Making a bootstrap see the offset charge of a Cooper-pair box with Josephson energy −2 cos φ − 0.25 cos 2φ + cos 3φ

An island has H = 4(n − g)² + V in units of e²/2C, with V = −2 cos φ − 0.25 cos 2φ + cos 3φ and offset charge g = 0.2. The phase has period 2π, and n = −i d/dφ counts Cooper pairs, with no cut-off. Bound the ground energy E₀.

Bounds, including those on the charging energy, ε and the shift, are rounded outwards (lower ones down, upper ones up). Gaps and percentages come from the printed numbers.

The charging energy is 4n² − 1.6n + 0.16. With u = exp(iφ), n − g has the same commutators as n, so squares alone can't prove more than the ground energy at g = 0. But charges are integers, which makes P = n(n − 1) nonnegative.

Subtracting
  0.6n(n − 1)
leaves the charging energy 3.4n² − n + 0.16, which is at least 0.0864 for all real n. Its offset can only raise the energy, so E₀ ≥ 0.0864 + min ε, where ε is the local energy of any exp F under 3.4n² + V. Take
  F = 0.51 cos φ − 0.03 cos 2φ − 0.02 cos 3φ
  ∂F = −0.51 sin φ + 0.06 sin 2φ + 0.06 sin 3φ
  ε = −0.45441 − 0.1742 cos φ − 0.11179 cos 2φ + 0.28396 cos 3φ − 0.09792 cos 4φ + 0.01224 cos 5φ + 0.00612 cos 6φ
A sum of squares proves ε ≥ −0.79, so E₀ ≥ −0.7036. On the charge states −1, 0, 1, 2,
  H = [5.76, −1, −0.125, 0.5; −1, 0.16, −1, −0.125; −0.125, −1, 2.56, −1; 0.5, −0.125, −1, 12.96],
and the vector (0.17, 1, 0.36, 0.03) gives E₀ ≤ −0.370.

Level L imposes ⟨O†O⟩ ≥ 0 on products of up to L of V's exponentials, or up to L − 1 and one charge, and ⟨O†PO⟩ ≥ 0 on products of up to L − 1. The duals are checked exactly. The gap is the distance to the best upper bound, relative to the shift E₀(g) − E₀(0) ≈ 0.0971.

L | free moments | lower bound without P | with P | gap | seconds
1 | 11 | −0.562 | −0.539 | 1.6 | 0.01
2 | 29 | −0.47838 | −0.38165 | 0.0043 | 0.04
3 | 47 | −0.478364424 | −0.381232105 | 8.8×10⁻⁷ | 0.1

A trial state with |n| ≤ 30 gives E₀ ≤ −0.38123202. At g = 0, the last bound without P and a similar trial state put E₀(0) in [−0.478364424, −0.478364417], so the shift lies in [0.097132312, 0.097132404]. At level 2 the heaviest term with P is about 1.3 O†PO, with O ≈ 1 − 0.2u − 0.2u⁻¹ + 0.1u², rounded to tenths and without any smaller terms.

kept at level 2 (selected cases) | lower bound | part of the full gain
no P | −0.47838 | 0%
only ⟨P⟩ ≥ 0 | −0.45992 | 19.1%
everything | −0.38165 | 100%

The last optimum without P has ⟨n⟩ = g and ⟨n(n − 1)⟩ = −0.059, which no integer charge allows.

As the offset varies:

g | E₀, from level 2 and a trial state
0.1 | [−0.45313, −0.45294]
0.3 | [−0.27969, −0.27936]
0.4 | [−0.18213, −0.18155]
0.5 | [−0.13936, −0.13903]